Order of two Bloch levels at Γ in a face-centred cubic lattice with space group Fd3̄

A particle in the infinite continuum has H = −∇² + V, with

V = −5 C₁ + 0.5 C₂
C₁ = cos 2x cos 2y cos 2z
C₂ = cos(5x + 3y + z) + cos(5x + 3y − z) − cos(5x − 3y + z) + cos(5x − 3y − z) + cyclic

Lengths are in units of a/2π and energies of (2πħ/a)²/2m, for a cube of side a. Reciprocal vectors G = (h, j, l) have integer entries that are all even or all odd, and |G|² = h² + j² + l².

At Bloch vector k = (0, 0, 0), sector A is even under (x, y, z) → (x + π/2, −y, z + π/2) and (−z, −x, −y). Sector B is even under (−x + π/2, y, −z + π/2), and odd under (−y, −z, −x). Bound their lowest levels, E_A and E_B, and Δ = E_B − E_A. “+ cyclic” adds the two images, under x → y → z → x, of all the terms before it in its sum.

Bounds are rounded outwards (lower ones down, upper ones up), and each term in a sum's upper bound is rounded up. Percentages and bounds on Δ come from the printed numbers.

Term by term V ≥ −(5×1 + 0.5×12) = −11, and subdividing the cell proves V ≥ v = −8.01.

Sector A has symmetrized waves of kinetic energy 0, 3, 8, …, of which three are needed.

function | kinetic energy t | mean square
f₁ = 1 | 0 | 1
f₂ = cos 2x cos 2y cos 2z | 12 | 1/8
f₃ = cos(5x + 3y + z) + cos(5x + 3y − z) − cos(5x − 3y + z) + cos(5x − 3y − z) + cyclic | 35 | 6

C₁f₁ = f₂
C₂f₁ = f₃
Vf₁ = −5 f₂ + 0.5 f₃

So f₁ has energy θ = 0, and squared couplings (after normalization) w₂ = 5²/8 = 3.125 and w₃ = 0.5²×6 = 1.5. Orthogonal to f₁, H ≥ t + v ≥ 3 − 8.01 = −5.01. By the Schur complement, any E below −5.01 with Σ w/(t + v − E) ≤ θ − E is a lower bound. At E = −5.02 the sum is 3.125/9.01 + 1.5/32.01 ≤ 0.347 + 0.047 = 0.394, and θ − E = 5.02, so E_A ≥ −5.02. Temple's inequality gives nothing from f₁, since −5.01, the bound on the sector's second level, doesn't exceed θ. V averages 0 in f₂, so f₁ + u f₂ has energy (−1.25 u + 1.5 u²)/(1 + 0.125 u²), and u = 0.41 gives E_A ≤ −0.25.

Sector B starts at t = 3, 4, 11, …, of which ten are needed.

function | t | mean square
g₁ = sin(x + y) cos z + cos(x − y) sin z | 3 | 1/2
g₂ = sin(3x + y + z) − sin(3x + y − z) − sin(3x − y + z) − sin(3x − y − z) + cyclic | 11 | 6
g₃ = sin(3x + 3y + z) + sin(3x + 3y − z) − sin(3x − 3y + z) + sin(3x − 3y − z) + cyclic | 19 | 6
g₄ = sin(4x + 2y) − sin(4x − 2y) + cyclic | 20 | 3
g₅ = sin 4x cos 2y cos 2z + cyclic | 24 | 3/8
g₆ = sin(3x + 3y) cos 3z + cos(3x − 3y) sin 3z | 27 | 1/2
g₇ = cos 4x cos 4y sin 2z + cyclic | 36 | 3/8
g₈ = sin 6x sin 2y sin 2z + cyclic | 44 | 3/8
g₉ = sin(6x + 4y) + sin(6x − 4y) + cyclic | 52 | 3
g₁₀ = cos 6x sin 4y cos 2z + cyclic | 56 | 3/8

C₁g₁ = −(1/8) g₁ − (1/16) g₂ + (1/16) g₃ + (1/8) g₆
C₂g₁ = −(1/2) g₄ − g₅ + g₇ − g₈ + (1/2) g₉ + g₁₀
Vg₁ = 0.625 g₁ + 0.3125 g₂ − 0.3125 g₃ − 0.25 g₄ − 0.5 g₅ − 0.625 g₆ + 0.5 g₇ − 0.5 g₈ + 0.25 g₉ + 0.5 g₁₀

Here θ = 3 + 0.625 = 3.625, and w₂ = 0.3125²×12 = 1.171875, w₃ = 0.3125²×12 = 1.171875, w₄ = 0.25²×6 = 0.375, w₅ = 0.5²×(3/4) = 0.1875, w₆ = 0.625² = 0.390625, w₇ = 0.5²×(3/4) = 0.1875, w₈ = 0.5²×(3/4) = 0.1875, w₉ = 0.25²×6 = 0.375 and w₁₀ = 0.5²×(3/4) = 0.1875. E must stay below 4 − 8.01 = −4.01. At E = −4.02 the sum is 1.171875/7.01 + 1.171875/15.01 + 0.375/16.01 + 0.1875/20.01 + 0.390625/23.01 + 0.1875/32.01 + 0.1875/40.01 + 0.375/48.01 + 0.1875/52.01 ≤ 0.168 + 0.079 + 0.024 + 0.010 + 0.017 + 0.006 + 0.005 + 0.008 + 0.004 = 0.321, and θ − E = 7.645, so E_B ≥ −4.02. Temple fails, as −4.01 ≤ θ. V averages 1.25 in g₂, so g₁ + u g₂ has energy (3.625 + 7.5 u + 147 u²)/(1 + 12 u²), and u = −0.036 gives E_B ≤ 3.50.

So far −3.77 ≤ Δ ≤ 8.52, which leaves the order open. Now let P project on a sector's n functions of least kinetic energy, listed above or not. Ritz's upper bound ignores the rest. Schur's lower bound keeps the couplings to them, but lowers V to −8.01 among them. Aronszajn's lowers W = V + 8.01 ≥ 0 to WP(PWP)⁻¹PW, and also bounds the second level, which Temple's inequality needs.

sector | n | Ritz (upper) | Schur | Aronszajn | Temple | (upper − best lower)/splitting | time
A | 1 | 0.00 | −5.02 | −5.02 | no bound | 137% | 4 ms
A | 3 | 0.00 | −0.72 | −0.67 | −3.09 | 18% | 4 ms
A | 7 | −0.261 | −0.320 | −0.319 | −0.943 | 1.6% | 4 ms
A | 16 | −0.3059 | −0.3072 | −0.3072 | −0.3298 | 0.036% | 5 ms
A | 37 | −0.30691 | −0.30704 | −0.30704 | −0.31086 | 0.0036% | 9 ms
A | 82 | −0.30702229 | −0.30702237 | −0.30702237 | −0.30702698 | 2.2×10⁻⁶% | 19 ms
B | 1 | 3.63 | −4.02 | −4.02 | no bound | 209% | 3 ms
B | 3 | 3.50 | 3.22 | 3.23 | −5.63 | 7.4% | 4 ms
B | 7 | 3.403 | 3.318 | 3.320 | −0.596 | 2.3% | 4 ms
B | 16 | 3.356 | 3.343 | 3.343 | 2.386 | 0.36% | 5 ms
B | 38 | 3.345374 | 3.345302 | 3.345303 | 3.333596 | 0.0019% | 7 ms

Hence 3.65232529 ≤ Δ ≤ 3.65239637, and A is lower. Among all the levels at this k (uncertified), E_A is band 1 and E_B is band 9.

First-order perturbation theory gives Δ = 3.625. Second order gives 0 − 3.125/12 − 1.5/35 ≈ −0.3033 for A, which is provably too high, by about 0.10% of |Δ|. For B it gives 3.625 − 1.171875/8 − 1.171875/16 − 0.375/17 − 0.1875/21 − 0.390625/24 − 0.1875/33 − 0.1875/41 − 0.375/49 − 0.1875/53 ≈ 3.3366, which is provably too low, by about 0.24% of |Δ|.

Against E_A ≈ −0.3070, at n = 7 the Ritz value, −0.2618, is 0.0452 too high and the Schur bound, −0.3196, is 0.0126 too low. The omitted part of the state has mean kinetic energy 35 and mean potential −0.6 (uncertified), where the bound assumes −8.01. Giving every omitted function the least of their kinetic energies, 24, makes the Schur bound −0.3590, which multiplies its error by 4.1. Using the floor −11 instead makes the Schur bound −0.3267, which multiplies its error by 1.6.